XY network of six spins with a mode that reaches two spins

With Pauli matrices X, Y, Z, and no cut-off on the quanta, whose energy is the unit,
H = h + a†a + gV(a + a†), g = 0.6,
h = 0.5(X₁X₂ + Y₁Y₂ + X₂X₃ + Y₂Y₃ + X₂X₅ + Y₂Y₅ + X₃X₄ + Y₃Y₄ + X₃X₆ + Y₃Y₆ + X₄X₅ + Y₄Y₅ + X₅X₆ + Y₅Y₆),
V = X₂ + X₃.
Enclose the lowest energy E.

Bounds are rounded outwards (lower ones down, upper ones up). Gaps come from the printed numbers.

h has the lowest level −4.453. With |A|² = A†A, dropping |a + gV|² leaves h − 0.36V² ≥ −4.960, where
V² = 2 + 2X₂X₃.
The bound ignores the commutators
C = [h, V] = −i(Y₁Z₂ + Y₂Z₃ + Z₂Y₃ + Z₂Y₅ + Z₃Y₄ + Z₃Y₆),
D = [V, C] = −2(Y₁Y₂ + Y₂Y₅ + Y₃Y₄ + Y₃Y₆) − 4(Y₂Y₃ − Z₂Z₃),
C†C = 6 + 2(Y₁Y₃ + Y₁Y₅ + X₂X₃ + Y₂Y₄ + Y₂Y₆ + Y₃Y₅ + Y₄Y₆) + 2(Y₁Z₂Z₃Y₄ + Y₁Z₂Z₃Y₆ + Z₂Z₃Y₄Y₅ + Z₂Z₃Y₅Y₆).

Eigenstates have ⟨[H, Va]⟩ = ⟨(C − V)a − gV²⟩ = 0. Adding cg times this and its adjoint turns the square into |a + g(1 − c)V − gcC|², and leaves h − g²[(1 + c²)V² − c(1 − c)D + c²C†C]. Its lowest level, a lower bound on E for any c, is at least −4.738 at c = 0.1, −4.695 at 0.15, −4.694 at 0.2, −4.734 at 0.25 and −4.814 at 0.3 (near the best of eleven values tried, 10 ms in all). For c = 0.2 the operator is
h − 0.3744V² + 0.0576D − 0.0144C†C = −0.8352 + 0.5(X₁X₂ + X₂X₅ + X₃X₄ + X₃X₆ + X₄X₅ + Y₄Y₅ + X₅X₆ + Y₅Y₆) + 0.3848(Y₁Y₂ + Y₂Y₅ + Y₃Y₄ + Y₃Y₆) − 0.0288(Y₁Y₃ + Y₁Y₅ + Y₂Y₄ + Y₂Y₆ + Y₃Y₅ + Y₄Y₆) − 0.2776X₂X₃ + 0.2696Y₂Y₃ + 0.2304Z₂Z₃ − 0.0288(Y₁Z₂Z₃Y₄ + Y₁Z₂Z₃Y₆ + Z₂Z₃Y₄Y₅ + Z₂Z₃Y₅Y₆).

The adiabatic bound works with the coordinate q = (a + a†)/2 instead. The zero-point energy of an oscillator of frequency κ gives a†a ≥ (1 − κ²)q² − (1 − κ)/2, and what is left can be minimized at each q. The lowest level of h + 1.2qV is concave in q, so it lies above its chords, and its slope is at most 2.4 in size. At q = 0, ±0.2, …, ±1.4 it is at least −4.453, −4.473, −4.535, −4.65, −4.831, −5.083, −5.4, −5.765. With κ = 0.55 the worst piece is −2.405 − 2.4q + 0.6975q² − 0.225, at q ≈ 1.720, so E ≥ −4.695. A finer and wider grid gives −4.678 at κ = 0.55, and a coherent state at q = 0 gives E ≤ −4.452.

Ritz gives −4.546 with 1 quantum, −4.570 with 2, −4.58033 with 4 and −4.5809122 with 8. From below, E ≥ x if every 64×64 pivot Fₙ = h + n − x − (n + 1)g²VFₙ₊₁⁻¹V is positive, where a completed square shows Fₙ ≥ n/2 for large n. With that and Ritz at 18 quanta, E is in [−4.5809127, −4.5809126] (70 ms). Relative to the shift from h's level (≈ 0.128) the gaps are 296% (square), 88% (commutator) and 76% (adiabatic).

uncertified means | h | V² | D | C†C
lowest level at c = 0 | −4.27 | 1.90 | 8.92 | 13.00
at c = 0.2 | −4.33 | 1.65 | 7.44 | 12.17
Ritz state, with ⟨a†a⟩ ≈ 0.099 | −4.28 | 1.42 | 6.79 | 12.57

As g varies, with the lower bounds on the left:
g | square | commutator (c) | adiabatic (κ) | E | coherent state
0.15 | −4.476 | −4.463 (0.15) | −4.468 (0.97) | [−4.459, −4.458] | −4.452
0.3 | −4.549 | −4.497 (0.15) | −4.503 (0.9) | [−4.477, −4.476] | −4.452
0.45 | −4.696 | −4.564 (0.15) | −4.578 (0.75) | [−4.512, −4.511] | −4.452
0.6 | −4.960 | −4.694 (0.2) | −4.678 (0.55) | [−4.581, −4.580] | −4.452
0.9 | −6.090 | −5.639 (0.1) | −5.845 (0.1) | [−5.409, −5.408] | −5.364
1.2 | −8.236 | −7.894 (0.05) | −8.262 (0.05) | [−7.780, −7.779] | −7.771